The mixture A₃B in a two-dimensional trap, with Coulomb forces

Three bosons A of mass 2 and one particle B of mass 1 move in ℝ², each with p²/2m + ½mx² (ħ = ω = 1). A pair at distance r has V = 0.25/r for AA and V = 0.25/r for AB. E is the ground-state energy.

Bounds, including those on the pairs' levels, are rounded outwards (lower ones down, upper ones up). The gap and its percentage come from the printed numbers.

The total mass is 6 + 1 = 7. Post's identity makes H − 1 a sum of pair terms ½wp² + ½kr² + V, with k = mm′/7 and w = (m + m′)²/(7mm′). Bazley's projection certifies their levels.
pair | number | k | w | √(wk) | first order | level ≥
AA | 3 | 4/7 | 4/7 | 0.5714 | 0.5714 + 0.4431 | 0.9516
AB | 3 | 2/7 | 9/14 | 0.4286 | 0.4286 + 0.3618 | 0.7355
So E ≥ 1 + 3 × 0.9516 + 3 × 0.7355 = 6.0613.

The internal kinetic energy of A₃ can be reshared, since any normalized mix of pᵢ − P/N, pⱼ − P′/N′ and two species' relative momentum is conjugate to r, with P and P′ their total momenta. A share s from N bosons of total mass M gives like pairs w = 4s/M, and n unlike pairs √w = Σ√(s(N − 1)²/Mn) + √((M + M′)²/7MM′n). A gives 0.86 (was 6/7) to AA and 0.14 (was 1/7) to AB (0.34 s to optimize).
pair | w, rounded down | √(wk) | first order | level ≥
AA | 0.86 × 2/3 ≥ 0.57333 | 0.5724 | 0.5724 + 0.4427 | 0.9524
AB | [√(0.14 × 2/9) + √(7/18)]² ≥ 0.63998 | 0.4276 | 0.4276 + 0.3622 | 0.7348
Now E ≥ 1 + 3 × 0.9524 + 3 × 0.7348 = 6.0616.

From above take exp(−½Σar²), with a = 0.41 for AA and 0.2 for AB. A pair has ⟨r²⟩ = R and ⟨1/r⟩ = √(π/R), where R is its resistance in a network of conductances a. Modes within A have stiffness 3 × 0.41 + 1 × 0.2 = 1.43. Energies are rounded up.
pair | R | (1/2)a(1/m + 1/m′) | (1/2)kR | ⟨V⟩ | all such pairs
AA | 2/1.43 ≈ 1.398601 | 0.2050 | 0.3997 | 0.3747 | 2.9382
AB | (2/3)/1.43 + 1/0.6000 ≈ 2.1329 | 0.1500 | 0.3047 | 0.3035 | 2.2746
With the centre of mass, E ≤ 6.2128.

So 6.0616 ≤ E ≤ 6.2128. The gap 0.1512 is 7.4% of the trial state's Σ|⟨V⟩| = 2.03, and resharing gained little. Gaussians of the unrounded widths overshoot the reshared levels by totals of 0.0809 for AA and 0.0703 for AB, leaving under 0.0001 for the trial state's extra kinetic energy and rounding.

Scaling every V gives:
V for AB | A's share to AB | Post | reshared | upper
0.05/r | 0.14 | 4.465 | 4.465 | 4.474
1/r | 0.14 | 10.209 | 10.209 | 11.458